Carrying a lower bound's operators from one geometry to the next: 9 electrons in 6 orbitals of the isocyanato radical with its C–O bond stretched to 2.90 Å

The isocyanato radical (CNO, SMILES [N]=C=O), with its C–O bond stretched from 1.16 to 2.90 Å. It lies along z. Bond lengths in Å: N–C 1.20. We keep 9 electrons in 6 localized ROHF/cc-pVDZ orbitals of the doublet, and freeze the other 12. Filled in the mean field: 1 = sp(N), 2 = py(O), 3 = px(O), 4 = πx(N–C). Half filled: 5 = πy(N–C). Empty: 6 = πx*(N–C).

Let a_p and b_p remove an up and a down electron from orbital p, and E_pq = a_p†a_q + b_p†b_q. Then H = Σ h_pq E_pq + ½ Σ (pq|rs) (E_pq E_rs − δ_qr E_ps) is defined by these rounded integrals, with h_pq = h_qp and (pq|rs) = (qp|rs) = (rs|pq). Any others are set to zero. That can drop small repulsion integrals, apart from their mean field, which we add to h. With that and the rounding, this H is only a model of the active space. Energies are in millihartree.
h11 = −3454, h22 = −3426, h33 = −3427, h44 = −3143, h55 = −3190, h66 = −2662, h25 = 6, h34 = 1, h36 = −12, h46 = −333
(11|11) = 778, (11|22) = 118, (11|33) = 118, (11|44) = 514, (11|55) = 536, (11|66) = 461, (22|22) = 801, (22|33) = 721, (22|44) = 143, (22|55) = 141, (22|66) = 161, (33|33) = 802, (33|44) = 143, (33|55) = 141, (33|66) = 162, (44|44) = 548, (44|55) = 511, (44|66) = 514, (55|55) = 571, (55|66) = 480, (66|66) = 546
(14|14) = 49, (15|15) = 54, (16|16) = 47, (23|23) = 40, (45|45) = 24, (46|46) = 145, (56|56) = 14
(11|25) = 2, (11|34) = −2, (11|36) = −3, (11|46) = 171, (22|25) = −6, (22|36) = 8, (22|46) = −23, (33|25) = −5, (33|36) = 9, (33|46) = −23, (44|25) = 2, (44|36) = −3, (44|46) = 63, (55|25) = 2, (55|36) = −3, (55|46) = 68, (66|25) = 2, (66|36) = −3, (66|46) = −8
(14|16) = 46, (45|56) = 6

E₀ is the lowest energy of this finite-basis H for 9 electrons with total spin 1/2. ⟨H⟩ is linear in the moments γ_pq = ⟨E_pq⟩ and Γ(pq|rs) = ⟨E_pq E_rs⟩ − δ_qr γ_ps, the spin-free one- and two-electron reduced density matrices (RDMs). As H is real, we can take the state to be real, with γ_pq = γ_qp and Γ(pq|rs) = Γ(rs|pq) = Γ(qp|sr). Minimizing ⟨H⟩ over all values of the moments that meet a chosen set of necessary conditions is a semidefinite program, and gives a lower bound (the variational 2-RDM method, or bootstrap).

Our operators are the excitations E_pq, the triplet excitations M_pq = √6 b_p†a_q, the singlet pairs S_pq = b_q a_p + b_p a_q, the triplet pairs T_pq = √6 a_q a_p, the hole pairs S† and T†, and c_p = √2 a_p and c†. The square roots only clear fractions. Averaging a state over all directions of its spin leaves γ and Γ unchanged, so we always do so, for trial states too. Then γ and Γ determine the averages of our operators' products. Normal ordering gives
⟨E_pq†E_rs⟩ = δ_pr γ_qs + Γ(qp|rs)
⟨M_pq†M_rs⟩ = 3δ_pr γ_qs − Γ(qp|rs) − 2Γ(qs|rp)
⟨S_pq†S_rs⟩ = Γ(pr|qs) + Γ(ps|qr)
⟨T_pq†T_rs⟩ = Γ(pr|qs) − Γ(ps|qr)
For holes, add 2δ_pq w_rs + 2δ_rs w_pq − δ_ps w_rq − δ_rq w_ps to each Γ(pq|rs), where w = δ − γ.

The N-representability conditions that we impose are:
- Sum rules, two for the number of electrons and one for the total spin: Σ γ_pp = 9, Σ_r Γ(pq|rr) = 8γ_pq and Σ Γ(pq|qp) = −24.
- Box bounds: 0 ≤ γ_pp ≤ 2, 0 ≤ Γ(pp|qq) ≤ 4, and any other γ is within ±1 and Γ within ±2.
- ⟨A†A⟩ ≥ 0 for each single operator A above.
- The square O†O has ⟨O†O⟩ ≥ 0 for every real combination O of the operators in a chosen basis, so that their moment matrix ⟨A†B⟩ is positive semidefinite. It has a block for each type of operator, and the constant 1 counts as type E. Complete blocks give the P (S, T), Q (S†, T†) and G (E, M) conditions.

This H is small enough to diagonalize, so we do that first. To make a trial state, we take the main kets of the exact lowest state, and optimize and round their amplitudes. This trial state, which we don't normalize, gives an upper bound. In its kets, pq creates the singlet pair a_p†b_q† + a_q†b_p†, pp creates a_p†b_p†, and a lone p creates a_p†.
ψ = 100|11 22 33 44 5⟩ − 17|11 22 33 66 5⟩ + 3|11 22 33 56 4⟩ − 3|22 33 44 66 5⟩
Its energy is U ≈ −17756.784, and its correlation energy, counted from its first ket, is 26. The orbitals hold 2.00, 2.00, 2.00, 1.94, 1.00 and 0.06 electrons. By the gap we mean U minus the lower bound, and by a gain or loss a rise or fall of the lower bound. We also solve with complete blocks beforehand, and use that bound and E₀ to judge our progress and decide when to stop.

We start from 36 operators, and add 20 by a quick search that, after each solve, takes the candidate with the highest estimated gain per operator. That gives this basis:
Complete blocks: S, T
Block E: E11, E22, E25, E33, E34, E36, E44, E46, E55, E64
Block M: M14, M16, M41
Block S†: S11†, S22†, S33†, S44†, S55†
Block T†: T14†, T16†
The bound is then −17772.34.

At each step we look for single operators or small groups that would rule out the current minimizer, and shortlist them, mainly by cheap estimates that use ψ. We try each candidate by solving again, and keep the one that raises the bound most per operator. Those that we show or work through are picked afterwards: the winner, and a sample that favours large gains and violations. Choices are made before rounding, and ties or very near ties are broken arbitrarily. Gains, losses and computed bounds follow from the rounded gaps, so a very small gain or loss shows as zero. Moments, matrix entries, weights and other diagnostics are each rounded from unrounded values, so they can disagree in the last digits, or show as zero when small. Numbers are computed in floating point unless they are called proved. Proved bounds are rounded outwards, and the windows between them come from the printed numbers, as do percentages. By the minimizer we mean the optimal moments, taken near their analytic centre if they aren't unique.

The dual solution is a certificate: it writes ⟨H⟩ as the bound plus nonnegative terms, such as weighted squares. A term's slack is its value in ψ, so the slacks add up to the gap and show where the bound, or ψ, falls short. In a tight certificate, an operator's square can therefore have a large weight only if the operator nearly annihilates ψ. A certificate's split into squares isn't unique, so squares that we quote in different places can come from different splits. If a square averages to −v at the minimizer, forcing it up to zero should raise the bound by about kv²/2, where k is its stiffness. A new operator often gains more than that, since it allows other squares too. One extra solve gives the stiffness of every square: 1/k = gᵀ(∇²Φ)⁻¹g, where g is the gradient of that average with respect to the independent moments, and Φ = −μ Σ log det is the interior-point solver's barrier, summed over the blocks and scalar inequalities, at the central path's point with μ = gap/200. These estimates can be a poor guide, so we leave them out at steps where box bounds account for much of the gap, and out of a step's table, or its set of worked examples, if that has an estimate far above the gap.

Step 1. The gap is 15.56. We try 21 candidates, and show 10.
Terms with most slack, taking at most one from each block: the square of S66 + 0.22 S44 + 0.12 S11 − 0.09 S46 + … with weight 101 has 4.3; the square of S11† + 0.42 S44† + 0.19 S55† with weight 65 has 2.6; the square of E46 − 0.4 E33 − 0.4 E22 + 0.4 E11 + … with weight 106 has 1.9.
(a) The minimizer has Γ(11|11) = 1.83 (2.00 in ψ), Γ(14|14) = −0.058 (0.01 in ψ; coefficient 49 in ⟨H⟩, counting every term with this moment), Γ(16|16) = −0.21 (−0.06 in ψ; coefficient 47 in ⟨H⟩), γ11 = 1.903, γ44 = 1.863, γ66 = 0.12, Γ(44|44) = 1.86, Γ(46|46) = −0.41 and Γ(66|66) = 0.12. For O = S11† + 0.8 S44† + 0.3 S66†,
⟨O†O⟩ = [4 − 4γ11 + 2Γ(11|11)] + 0.64[4 − 4γ44 + 2Γ(44|44)] + 0.09[4 − 4γ66 + 2Γ(66|66)] + 3.2Γ(14|14) + 1.2Γ(16|16) + 0.96Γ(46|46) = 0.05 + 0.17 + 0.34 − 0.19 − 0.25 − 0.39 = −0.27, against 0.070 in ψ.
Adding S66† would give the enlarged matrix the lowest eigenvalue −0.15, whose eigenvector's square has stiffness 510, which suggests a gain of 5.7. It gains 6.87.
(b) The minimizer has Γ(22|34) = 0.07 (0.00 in ψ; coefficient 0 in ⟨H⟩). For A = E22, B = E33 and C = E43,
⟨A†A⟩ = γ22 + Γ(22|22) = 4.000
⟨A†B⟩ = Γ(22|33) = 3.9985, ⟨B†B⟩ = γ33 + Γ(33|33) = 3.998
⟨A†C⟩ = Γ(22|34) = 0.073, ⟨B†C⟩ = Γ(33|34) = 0.032, ⟨C†C⟩ = γ33 + Γ(34|43) = 0.14
So O = A − B − 0.3C has ⟨O†O⟩ = −0.011, against 0.0052 in ψ.
Adding E43 would give eigenvalue −0.019 and stiffness 44, so we expect 0.01. It gains 0.14.
(c) The minimizer has Γ(24|65) = 0.34 (0.00 in ψ; coefficient 0 in ⟨H⟩) and γ55 = 1.12 (1.00 in ψ). For A = T26† and B = T45†,
⟨A†A⟩ = 6 − 3γ22 − 3γ66 + Γ(22|66) − Γ(26|62) = 0
⟨A†B⟩ = Γ(24|65) − Γ(25|64) = 0.34, ⟨B†B⟩ = 6 − 3γ44 − 3γ55 + Γ(44|55) − Γ(45|54) = 0.01
So O = A − B has ⟨O†O⟩ = −0.67, against 0.087 in ψ.
Adding T26† and T45† would give eigenvalue −0.33 and stiffness 23, so we expect 1.3. They gain 0.50, though neither helps alone. The new minimizer satisfies this square mainly by moving Γ(24|65) from 0.34 to 0.00.
Gains from other candidates: the constant → 3.33; M22 and M25 → 1.39; M26 and M56 → 0.91; M31 → 0.33; M61 → 1.01; S25† → 1.39; S36† → 0.48.
We keep S66†, which puts a singlet pair into πx*(N–C). To see why S44† and S66† go together, note that S44†|11 22 33 66 5⟩ = S66†|11 22 33 44 5⟩. These kets have amplitudes −17 and 100 in ψ, so they cancel in S44† + 0.17 S66†. Its square averages to 0 in ψ, against 0.11 for S44† alone. The new certificate has S66† in the square of S11† + 0.44 S44† + 0.2 S55† + 0.13 S66† + …, with weight 71, and its cross terms with S66† supply 36 of the coefficient 47 of Γ(16|16) in ⟨H⟩.

Step 2. The gap is 8.69. We try 20 candidates, and show 7.
Slack in each block or other part of the certificate, leaving out any that rounds to zero: single operators 1.1, E 1.4, M 0.4, S 5.1, S† 0.1, T 0.6.
Terms with most slack: the square of S16 + 0.08 S14 with weight 39 has 2.6; the square of E46 − 0.32 E33 − 0.32 E22 + 0.32 E11 + … with weight 137 has 1.2.
(a) The minimizer has Γ(25|52) = −1.101 (−1.00 in ψ; coefficient 0 in ⟨H⟩), γ22 = 2.000, γ25 = −0.016, γ55 = 1.101, Γ(22|22) = 2.00 and Γ(22|25) = 0.019. For O = E25 − 0.45 E22 + 0.9,
⟨O†O⟩ = [γ55 + Γ(25|52)] + 0.2025[γ22 + Γ(22|22)] + 0.81 − 0.9[γ25 + Γ(22|25)] + 1.8γ25 − 0.81γ22 = 0.000 + 0.810 + 0.810 − 0.003 − 0.029 − 1.620 = −0.032, against 0 in ψ.
Adding the constant would give eigenvalue −0.017 and stiffness 20000, so we expect 2.9. It gains 2.41.
(b) The minimizer has Γ(13|16) = −0.28 (0.00 in ψ; coefficient 0 in ⟨H⟩), γ11 = 1.93, γ66 = 0.08, Γ(11|33) = 3.85, Γ(11|66) = 0.10, Γ(13|31) = −1.93 and Γ(16|61) = −0.08. For O = M31 − 0.9 M16,
⟨O†O⟩ = [3γ11 − 2Γ(11|33) − Γ(13|31)] + 0.81[3γ66 − 2Γ(11|66) − Γ(16|61)] + 5.4Γ(13|16) = 0.02 + 0.10 − 1.51 = −1.39, against less than 0.01 in ψ.
Adding M31 would give eigenvalue −0.90 and stiffness 0.072, so we expect 0.03. It gains 0.09. The new minimizer satisfies this square mainly by moving Γ(13|16) from −0.28 to −0.01.
Gains from other candidates: M22 and M25 → 1.03; M24 and M56 → 0.36; S34† → 0.09; S46† → 1.38; T13† → 0.01.
We keep the constant.

In tables, O combines the new operators, and perhaps some already in the basis, so that its square has a negative average at the minimizer.

Steps 3 to 8, showing only what we keep:
step | gap | add | O | ⟨O†O⟩ | in ψ | gain
3 | 6.28 | E14, E16 | E16 + 0.9 E14 | −0.18 | 0.003 | 2.20
4 | 4.08 | S46† | S11† + S46† | −0.052 | 0.0009 | 0.43
5 | 3.65 | M61 | M16 − 0.6 M14 − 0.1 M41 − 0.04 M61 | −0.0044 | 0.00083 | 0.17
6 | 3.48 | E45, E65 | E45 + 0.2 E65 | −0.033 | 0.052 | 0.38
7 | 3.10 | E43 | E46 − 0.4 E43 + 0.2 E64 + 0.05 E44 | −0.016 | 0.016 | 0.12
8 | 2.981 | M46, M55, M64 | M46 − 0.2 M64 − 0.1 M55 | −0.032 | 0.022 | 1.431

With 12 operators added, the gap is 1.550. We stop here, and accept this gap against the 0.795 that complete blocks would leave. We try removing each operator in turn, and drop 36 that add little. We keep these, with a gap of 1.577:
Block E: 1, E11, E14, E16, E22, E25, E33, E34, E36, E43, E46, E55, E64
Block M: M14, M16, M41, M46, M55, M61, M64
Block S: S11, S44, S46, S55, S66
Block S†: S11†, S22†, S33†, S44†, S46†, S55†, S66†

The sum-of-squares certificate for the conditions that we chose, rounded to rational numbers and verified in exact arithmetic, proves E₀ ≥ −17758.362. These are some of its main squares:
weight | operator | slack
94 | E33 − 0.72 E46 + 0.59 E22 − 2.63 + … | 0.10
72 | M46 − 0.17 M64 − 0.05 M55 | 0.12
47 | S66 + 0.17 S44 + 0.05 S11 + 0.04 S55 | 0.08
36 | E46 − 0.79 E22 + 0.4 E11 + 0.76 + … | 0.07
Note that M46|11 22 33 66 5⟩ = −M64|11 22 33 44 5⟩. These kets have amplitudes −17 and 100 in ψ, so they cancel in M46 − 0.17 M64. Its square averages to 0.0027 in ψ, against 0.17 for M46 alone.
Note that S66|11 22 33 66 5⟩ = S44|11 22 33 44 5⟩. These kets have amplitudes −17 and 100 in ψ, so they cancel in S66 + 0.17 S44. Its square averages to 0.0036 in ψ, against 0.12 for S66 alone.
Note that E11|11 22 33 44 5⟩ = E22|11 22 33 44 5⟩. So this ket of ψ is annihilated by E11 − E22. Its square averages to 0.003 in ψ, against 4.0 for E11 alone.

With the trial state, we have proved −17758.362 ≤ E₀ ≤ −17756.783, a window of 1.579, or 6.1% of ψ's correlation energy. Our earlier diagonalization gave E₀ ≈ −17756.893, so the lower bound is off by 1.469 and the upper by 0.110.

The next geometry: 9 electrons in 6 orbitals of the isocyanato radical with its C–O bond stretched to 1.95 Å. We number each geometry's orbitals to match the last as well as we can, by their names, integrals and mean-field density, and carry each operator over by those numbers. H now has these integrals:
h11 = −3622, h22 = −3520, h33 = −3531, h44 = −3390, h55 = −3432, h66 = −2981, h25 = 27, h34 = 18, h36 = −54, h46 = −255
(11|11) = 777, (11|22) = 154, (11|33) = 152, (11|44) = 514, (11|55) = 536, (11|66) = 462, (22|22) = 762, (22|33) = 694, (22|44) = 196, (22|55) = 198, (22|66) = 235, (33|33) = 779, (33|44) = 195, (33|55) = 194, (33|66) = 235, (44|44) = 552, (44|55) = 512, (44|66) = 516, (55|55) = 570, (55|66) = 479, (66|66) = 544
(14|14) = 49, (15|15) = 55, (16|16) = 48, (23|23) = 38, (25|25) = 8, (36|36) = 8, (45|45) = 23, (46|46) = 146, (56|56) = 14
(11|25) = 23, (11|34) = −13, (11|36) = −21, (11|46) = 171, (22|25) = −55, (22|36) = 48, (22|46) = −41, (33|25) = −49, (33|36) = 57, (33|46) = −41, (44|25) = 25, (44|34) = −7, (44|36) = −23, (44|46) = 61, (55|25) = 28, (55|34) = −7, (55|36) = −20, (55|46) = 67, (66|25) = 23, (66|36) = −22, (66|46) = −8
(12|15) = 2, (13|14) = −3, (13|16) = −3, (14|16) = 47, (23|26) = 4, (23|35) = −4, (24|45) = 2, (25|36) = −7, (34|46) = −10, (45|56) = 7

As before, we first diagonalize H, solve with complete blocks, and make a trial state:
ψ = 200|11 22 33 44 5⟩ − 34|11 22 33 66 5⟩ − 6|22 33 44 66 5⟩ + 5|11 22 33 56 4⟩ − 2|11 22 33 46 5⟩ − |11 36 44 55 2⟩
Its energy is U ≈ −18474.519, and its correlation energy, counted from its first ket, is 27. The orbitals hold 2.00, 2.00, 2.00, 1.94, 1.00 and 0.06 electrons.

With the same 32 operators, the bound is −18698.0 and the gap is 223.5. This is what removing some of them would lose, for the last H and for this one:
operator | loss before | loss now
E34 | 1.66 | 20.6
M14 | 1.033 | 0.7
M41 | 0.301 | 0.4
S44 | 0.706 | 0.1
S46 | 27.31 | 19.3
S66 | 20.97 | 11.6
S46† | 0.706 | 2.7

Step 1. The gap is 223.5. We try 31 candidates, and show 13.
Terms with most slack: 14(2 − Γ(34|44)) has 28; 14(2 − Γ(25|36)) has 28; 8.0(2 + Γ(23|26)) has 16.
(a) The minimizer has Γ(13|14) = 2 (0.00 in ψ; coefficient −6 in ⟨H⟩), γ11 = 1.99, γ33 = 1.94, Γ(11|33) = 3.87, Γ(11|44) = 3.68, Γ(13|31) = −1.94 and Γ(14|41) = −1.84. For O = M13 + M41,
⟨O†O⟩ = [3γ33 − 2Γ(11|33) − Γ(13|31)] + [3γ11 − 2Γ(11|44) − Γ(14|41)] − 6Γ(13|14) = 0.02 + 0.45 − 12.00 = −11.53, against 0.2 in ψ.
Adding M13 would constrain Γ(13|14), Γ(13|16), Γ(13|41) and Γ(13|61), whose box-bound terms have slack 12 + 12 + 12 + 12 = 48. It gains 47.9.
(b) The minimizer has Γ(23|26) = −2 (0.00 in ψ; coefficient 8 in ⟨H⟩), γ22 = 1.87, γ66 = 0.13, Γ(22|22) = 1.75, Γ(33|66) = 0.21 and Γ(36|63) = −0.02. For O = S22† + S36†,
⟨O†O⟩ = [4 − 4γ22 + 2Γ(22|22)] + [2 − γ33 − γ66 + Γ(33|66) + Γ(36|63)] + 4Γ(23|26) = 0.02 + 0.12 − 8.00 = −7.86, against less than 0.01 in ψ.
Adding S36† would constrain Γ(23|26) and Γ(13|16), whose box-bound terms have slack 16 + 12 = 28. It gains 60.2.
(c) The minimizer has Γ(24|54) = −2 (0.00 in ψ; coefficient 4 in ⟨H⟩), Γ(12|15) = −2 (0.00 in ψ; coefficient 4 in ⟨H⟩), Γ(11|11) = 1.99, Γ(14|14) = 0.02, Γ(22|55) = 2.17, Γ(25|52) = −1.09 and Γ(44|44) = 1.79. For O = S25 + 0.6 S44 + 0.5 S11,
⟨O†O⟩ = [Γ(22|55) + Γ(25|52)] + 0.72Γ(44|44) + 0.5Γ(11|11) + 2.4Γ(24|54) + 2Γ(12|15) + 1.2Γ(14|14) = 1.08 + 1.29 + 1.00 − 4.80 − 4.00 + 0.02 = −5.41, against 3.4 in ψ.
Adding S25 would constrain Γ(12|15) and Γ(24|54), whose box-bound terms have slack 8 + 8 = 16. It gains 10.7.
Gains from other candidates: E44 → 43.9; E44, E52 and E66 → 72.1; E52 → 29.5; E63 → 29.4; M31 → 42.7; M34, M43 and M44 → 31.0; S34 → 26.1; S36 → 39.6; S25† → 37.9; S34† → 42.5.
We keep S36†, which puts a singlet pair into px(O) and πx*(N–C). Since S36† puts an electron into the nearly full px(O), it nearly annihilates ψ, and its square averages to only 0.0001 there. The new certificate has S36† in the square of S33† + 0.53 S36† + 0.25 S46† + 0.07 S22† + …, with weight 54, and its cross terms with S36† supply all of the coefficient 8 of Γ(23|26) in ⟨H⟩.

Step 2. The gap is 163.3. We try 29 candidates, and show 7.
Terms with most slack: 14(2 − Γ(25|36)) has 28; 8.0(2 − Γ(23|35)) has 16.
(a) The minimizer has Γ(25|36) = 2 (0.01 in ψ; coefficient −14 in ⟨H⟩), γ22 = 1.83, γ66 = 0.13, Γ(25|52) = −1.15 and Γ(36|63) = −0.03. For O = E36 − 0.9 E52,
⟨O†O⟩ = [γ66 + Γ(36|63)] + 0.81[γ22 + Γ(25|52)] − 1.8Γ(25|36) = 0.10 + 0.55 − 3.60 = −2.95, against 0.79 in ψ.
Adding E52 would constrain Γ(25|36), whose box-bound term has slack 28. It gains 29.7.
(b) The minimizer has Γ(23|53) = 2 (0.00 in ψ; coefficient −8 in ⟨H⟩). For A = S25† and B = S33†,
⟨A†A⟩ = 2 − γ22 − γ55 + Γ(22|55) + Γ(25|52) = 0
⟨A†B⟩ = 2Γ(23|53) = 4, ⟨B†B⟩ = 4 − 4γ33 + 2Γ(33|33) = 0.00
So O = A − B has ⟨O†O⟩ = −8.0, against 0 in ψ.
Adding S25† would constrain Γ(23|53), Γ(12|15) and Γ(24|54), whose box-bound terms have slack 16 + 8 + 8 = 32. It gains 38.3.
Gains from other candidates: E13 → 25.1; M13 → 36.8; M31 → 33.0; S34 → 4.9; T23† and T35† → 14.0.
We keep S25†, which puts a singlet pair into py(O) and πy(N–C). Since S25† puts an electron into the nearly full py(O), it nearly annihilates ψ, and its square averages to about 0 there. The new certificate has S25† in the square of S22† − 0.83 S25† − 0.3 S55† + 0.07 S33† + …, with weight 34, and its cross terms with S25† supply all of the coefficient −8 of Γ(23|53) in ⟨H⟩.

Steps 3 to 8, showing only what we keep:
step | gap | add | O | ⟨O†O⟩ | in ψ | gain
3 | 125.0 | M13 | M13 + M41 | −12 | 0.2 | 36.0
4 | 89.0 | E52 | E36 − 0.8 E52 | −2.6 | 0.62 | 26.5
5 | 62.5 | E44 | E25 + 0.8 E44 − 0.5 E33 | −2.8 | 0.38 | 8.9
6 | 53.6 | M25, M33 | M25 + M33 | −8.2 | <0.01 | 16.5
7 | 37.1 | M11 | M11 − M25 | −7.8 | <0.01 | 8.0
8 | 29.11 | M22, M36 | M22 − M36 | −8.0 | <0.01 | 16.27

With 10 operators added, the gap is 12.84. We stop here to keep the program small. We try removing each operator in turn, and drop E14, E16, E34, S11 and S44, which add little. The gap is then 13.48.

The sum-of-squares certificate for the conditions that we chose, rounded to rational numbers and verified in exact arithmetic, proves E₀ ≥ −18488.00. These are some of its main squares:
weight | operator | slack
161 | E46 + 0.44 E11 − 0.35 E33 − 0.35 E22 + … | 0.6
97 | S11† + 0.18 S44† + 0.16 S46† + 0.14 S55† + … | 0.3
73 | M46 − 0.18 M11 − 0.18 M64 + 0.09 M36 + … | 0.3
49 | M16 − 0.52 M14 − 0.14 M41 − 0.12 M13 + … | 0.2
Note that E11|11 22 33 44 5⟩ = E33|11 22 33 44 5⟩. So this ket of ψ is annihilated by E11 − E33. Its square averages to 0.004 in ψ, against 4.0 for E11 alone.

With the trial state, we have proved −18488.00 ≤ E₀ ≤ −18474.51, a window of 13.49, or 50% of ψ's correlation energy. Our earlier diagonalization gave E₀ ≈ −18474.62, so the lower bound is off by 13.38 and the upper by 0.11.

The next geometry: 9 electrons in 6 orbitals of the isocyanato radical with its C–O bond stretched to 1.35 Å. The orbitals are now 1 = sp(N), 2 = πy(C–O), 3 = px(O), 4 = πx(N–C), 5 = py(N) − py(O), 6 = πx*(N–C). H now has these integrals:
h11 = −3840, h22 = −3598, h33 = −3575, h44 = −3715, h55 = −3677, h66 = −3352, h25 = −73, h34 = −19, h36 = −8, h46 = −153
(11|11) = 770, (11|22) = 256, (11|33) = 195, (11|44) = 524, (11|55) = 479, (11|66) = 443, (22|22) = 510, (22|33) = 528, (22|44) = 324, (22|55) = 387, (22|66) = 393, (33|33) = 723, (33|44) = 258, (33|55) = 351, (33|66) = 362, (44|44) = 560, (44|55) = 457, (44|66) = 502, (55|55) = 482, (55|66) = 430, (66|66) = 530
(12|12) = 6, (13|13) = 2, (14|14) = 54, (15|15) = 53, (16|16) = 46, (23|23) = 23, (24|24) = 7, (25|25) = 130, (26|26) = 9, (34|34) = 8, (35|35) = 10, (36|36) = 57, (45|45) = 19, (46|46) = 137, (56|56) = 10
(11|25) = 124, (11|34) = −33, (11|36) = −56, (11|46) = 164, (22|25) = −93, (22|34) = 11, (22|36) = 46, (22|46) = −58, (33|25) = −164, (33|34) = 7, (33|36) = 121, (33|46) = −66, (44|25) = 106, (44|34) = −12, (44|36) = −61, (44|46) = 63, (55|25) = 46, (55|34) = −13, (55|36) = −9, (55|46) = 53, (66|25) = 53, (66|34) = 7, (66|36) = −43, (66|46) = −18
(12|15) = 17, (13|14) = −10, (13|16) = −9, (14|16) = 47, (23|26) = 3, (23|35) = −14, (23|56) = −6, (24|26) = −4, (24|45) = 9, (25|34) = −5, (25|36) = −66, (25|46) = 38, (26|35) = −5, (26|56) = 4, (34|36) = −4, (34|46) = −30, (35|45) = −2, (36|46) = −4, (45|56) = 8

As before, we first diagonalize H, solve with complete blocks, and make a trial state:
ψ = 100|11 22 33 44 5⟩ − 14|11 22 33 66 5⟩ − 12|11 33 44 55 2⟩ − 8|11 36 44 55 2⟩ + 7|11 33 46 55 2⟩ − 5|11 22 33 46 5⟩ − 3|11 22 33 45 6⟩ − 3|11 22 44 66 5⟩ + 3|11 33 55 66 2⟩ − 3|22 33 44 66 5⟩ − 2|11 44 55 66 2⟩ − |11 34 55 66 2⟩
Its energy is U ≈ −19332.865, and its correlation energy, counted from its first ket, is 39. The orbitals hold 2.00, 1.96, 1.99, 1.95, 1.04 and 0.07 electrons, each rounded separately.

With the same 37 operators, the bound is −19485.0 and the gap is 152.1. This is what removing some of them would lose, for the last H and for this one:
operator | loss before | loss now
1 | 5.91 | 124.0
E55 | 1.74 | 46.0
E64 | 11.73 | 31.5
M11 | 11.27 | 87.8
M36 | 20.7 | 67.3
M41 | 12.23 | 39.2
M46 | 37.1 | 44.8
S66 | 0.85 | 0.0

Step 1. The gap is 152.1. We try 23 candidates, and show 9.
Slack by part: box bounds 91, single operators 7, E 44, M 4, S† 6.
(a) The minimizer has Γ(24|45) = −2 (−0.11 in ψ; coefficient 18 in ⟨H⟩), γ44 = 1.63, γ55 = 1.48, Γ(22|55) = 2.81, Γ(25|44) = 0.19, Γ(25|52) = −1.40 and Γ(44|44) = 1.32. For O = M25 − 0.9 M44,
⟨O†O⟩ = [3γ55 − 2Γ(22|55) − Γ(25|52)] + 0.81[3γ44 − 3Γ(44|44)] + 1.8[2Γ(24|45) + Γ(25|44)] = 0.22 + 0.75 − 6.86 = −5.89, against 0.15 in ψ.
Adding M44 would constrain Γ(24|45), whose box-bound term has slack 34. It gains 33.7.
(b) The minimizer has Γ(24|42) = −1.55 and Γ(45|54) = −1.11. For O = E24 + 0.9 E54,
⟨O†O⟩ = [γ44 + Γ(24|42)] + 0.81[γ44 + Γ(45|54)] + 1.8Γ(24|45) = 0.08 + 0.42 − 3.60 = −3.10, against 0.59 in ψ.
Adding E24 and E54 would constrain Γ(24|45), whose box-bound term has slack 34. They gain 32.2, though neither helps alone.
(c) The minimizer has Γ(35|45) = 2 (0.00 in ψ; coefficient −4 in ⟨H⟩), γ33 = 1.83, Γ(33|44) = 3.08, Γ(34|43) = −1.62 and Γ(55|55) = 0.97. For O = S34† − S55†,
⟨O†O⟩ = [2 − γ33 − γ44 + Γ(33|44) + Γ(34|43)] + [4 − 4γ55 + 2Γ(55|55)] − 4Γ(35|45) = 0.00 + 0.02 − 8.00 = −7.98, against less than 0.01 in ψ.
Adding S34† would constrain Γ(35|45), whose box-bound term has slack 8. It gains 16.0.
Gains from other candidates: M43 → 17.0; M44 and M52 → 54.7; M52 and M66 → 41.8; M63 → 22.9; M66 → 20.6; T24† and T45† → 32.6.
We keep M44, which flips the spin in πx(N–C).

Step 2. The gap is 118.4. We try 21 candidates.
Terms with most slack: the square of E33 + 0.8 E36 − 0.72 E25 − 2.92 + … with weight 140 has 35; 10(2 − Γ(26|35)) has 21; 8.0(2 + Γ(26|65)) has 16.
The off-diagonal moments that lower the minimizer's energy most, relative to ψ, are Γ(25|52) = −1.41 (−1.00 in ψ; coefficient 130 in ⟨H⟩), Γ(11|34) = 0.58 (0.02 in ψ; coefficient −66 in ⟨H⟩), Γ(36|44) = 0.30 (0.04 in ψ; coefficient −122 in ⟨H⟩) and Γ(25|33) = 0.33 (0.24 in ψ; coefficient −328 in ⟨H⟩).
As a check, we then solve for each operator not yet in block M, with these gains: M12 → 0.0; M15 → 0.0; M21 → 0.0; M23 → 0.0; M24 → 0.0; M26 → 0.0; M31 → 4.8; M32 → 0.0; M34 → 10.3; M35 → 0.0; M42 → 0.0; M43 → 17.1; M45 → 0.0; M51 → 0.0; M52 → 21.0; M53 → 0.0; M54 → 0.0; M56 → 0.0; M62 → 0.0; M63 → 23.1; M65 → 0.0; M66 → 20.8.
And for each not yet in block S: S11 → 0.0; S12 → 0.0; S13 → 0.0; S14 → 0.0; S15 → 0.0; S16 → 0.0; S22 → 0.0; S23 → 0.0; S24 → 0.0; S25 → 0.0; S26 → 0.0; S33 → 0.1; S34 → 5.4; S35 → 0.0; S36 → 0.0; S44 → 0.0; S45 → 0.0; S56 → 0.0.
The best of these is also the best of our candidates. We keep M63, which moves an electron from px(O) to πx*(N–C) and flips its spin. The new certificate has M63 in the square of M36 + 0.83 M11 − 0.59 M25 − 0.19 M63 + …, with weight 23, and its cross terms with M63 supply all of the coefficient −10 of Γ(26|35) in ⟨H⟩.

Steps 3 to 9, showing only what we keep:
step | gap | add | O | ⟨O†O⟩ | in ψ | gain
3 | 95.3 | M66 | M25 − M66 | −7.9 | 0.17 | 20.9
4 | 74.4 | M43 | M43 + 0.9 M55 | −6.0 | 2.5 | 15.8
5 | 58.6 | S34† | S34† − S55† | −8.0 | <0.01 | 8.8
6 | 49.8 | E63 | E25 − 0.6 E33 + 0.5 E11 − 0.3 E46 − 0.2 E63 | −0.035 | 0.034 | 8.8
7 | 41.0 | E34 | E25 + E34 − 0.5 E33 + 0.4 E44 | −0.35 | 0.043 | 8.6
8 | 32.4 | M52 | M36 + 0.4 M52 | −0.35 | 0.47 | 2.5
9 | 29.86 | T25†, T36† | T25† − T36† | −7.8 | 0 | 4.00

With 10 operators added, the gap is 25.86. We stop here to keep the program small. We try removing each operator in turn, and drop M13, M14, M16, M41, M61, S46, S55 and S66, which add little. The gap is then 25.93.

The sum-of-squares certificate for the conditions that we chose, rounded to rational numbers and verified in exact arithmetic, proves E₀ ≥ −19358.80. These are some of its main squares:
weight | operator | slack
219 | E33 − 0.67 E25 + 0.63 E36 − 2.17 + … | 11.2
198 | E46 + 0.6 E11 + 0.32 E55 − 1.97 + … | 2.7
45 | E25 + 0.77 E36 − 0.32 E34 − 0.65 + … | 1.2
30 | M46 − 0.53 M33 − 0.3 M66 − 0.2 M64 + … | 1.4

With the trial state, we have proved −19358.80 ≤ E₀ ≤ −19332.86, a window of 25.94, or 67% of ψ's correlation energy. Our earlier diagonalization gave E₀ ≈ −19333.48, so the lower bound is off by 25.32 and the upper by 0.62.

Here is a summary, with the gap that each H has if we give it the final basis, or complete blocks:
C–O in Å | gap at first | added | dropped | kept | gap then | with the final basis | with complete blocks
2.9 | 15.56 | 12 | 36 | 32 | 1.577 | 3.14 | 0.795
1.95 | 223.5 | 10 | 5 | 37 | 13.48 | 4.79 | 1.103
1.35 | 152.1 | 10 | 8 | 39 | 25.93 | 25.93 | 4.34